A particle in a convex pentagon

The vertices are A(0, 0), B(7, 0), C(3, 2), D(2, 2) and E(0, 1). Bound the lowest eigenvalue λ of the continuum −∇² with hard walls.

Bounds are rounded outwards (lower ones down, upper ones up), and mean energies are rounded up. Gaps and errors come from the printed bounds.

Each side has a linear function d that vanishes on it, and a point's distance from it is d/|∇d|.

side | function | length | value at (2, 1) | length/distance
AB | d₁ = y | 7 | 1 | 7
BC | d₂ = 7 − x − 2y | 2√5 | 3 | 10/3
CD | d₃ = 2 − y | 1 | 1 | 1
DE | d₄ = x + 2 − 2y | √5 | 2 | 5/2
EA | d₅ = x | 1 | 2 | 1/2

The area is S = 9, the perimeter P = 15.708, and the last column adds up to Q = 14.333. As d₁ + d₃ = 2, the inradius is R ≤ 2/(1 + 1) ≤ 1.000. With j = 2.4048255… the first zero of J₀, the classical inequalities for convex regions give:

name | inequality | bound
Hersch | λ ≥ (π/2R)² | 2.467
Makai | λ ≥ (πP/4S)² | 1.879
Faber–Krahn | λ ≥ πj²/S | 2.018
Pólya–Szegő | λ ≤ j²Q/2S | 4.606
Pólya | λ ≤ (πP/2S)² | 7.517

Next, |∇ψ|² = (1/10)(∂xψ − 3∂yψ)² + (1/10)(3∂xψ + ∂yψ)². The longest chords in these directions are (2/3)×(1, −3) (between D and (8/3, 0)) and (7/5)×(3, 1) (between A and (21/5, 7/5)). On a chord t×v, the squared derivative along v costs at least π²/t², so λ ≥ π²(9/40 + 5/98) ≥ 2.724.

Barta's bound is the infimum of −∇²φ/φ for a positive φ. With φ = d₁ d₂^0.5 d₃^0.5 d₄^0.3 d₅^0.7 that ratio is

1.25/d₂² + 0.25/d₃² + 1.05/d₄² + 0.21/d₅² + 2/(d₁d₂) + 1/(d₁d₃) + 1.2/(d₁d₄) − 1/(d₂d₃) − 0.9/(d₂d₄) + 0.7/(d₂d₅) − 0.6/(d₃d₄) − 0.42/(d₄d₅).

Exact Bernstein coefficients on 20 triangles show it to be at least 2.13. At (2.3, 1.2), where d = (1.2, 2.3, 0.8, 1.9, 2.3), it is 2.142. This bound is below Hersch's.

Crouzeix–Raviart elements prove λ₂ ≥ 5.46, so Temple's bound is mean − variance/(5.46 − mean). The trial states are d₁d₂d₃d₄d₅ times a polynomial. The mean energy and variance below belong to the polynomial that is best for Temple, and Rayleigh's upper bound has its own.

degree | terms | mean | variance | Temple | Rayleigh | gap/Rayleigh | time
0 | 1 | 7.193 | 83.8 | no bound | 7.193 | – | 6 ms
1 | 3 | 4.548 | 11.5 | no bound | 4.365 | – | 6 ms
2 | 6 | 3.917 | 5.364 | 0.440 | 3.756 | 88% | 10 ms
4 | 15 | 3.664 | 4.102 | 1.380 | 3.495 | 61% | 20 ms
6 | 28 | 3.665 | 3.35 | 1.798 | 3.443 | 48% | 30 ms
8 | 45 | 3.645 | 2.776 | 2.115 | 3.4305 | 38% | 50 ms

Lehmann–Goerisch with 761 quintic finite-element functions gives 3.422713 ≤ λ ≤ 3.422716. Measured from the latter, Temple's error at degree 8 is about 170 times Rayleigh's. At D, with 153.4°, ψ grows as r^1.17, but these polynomials as r².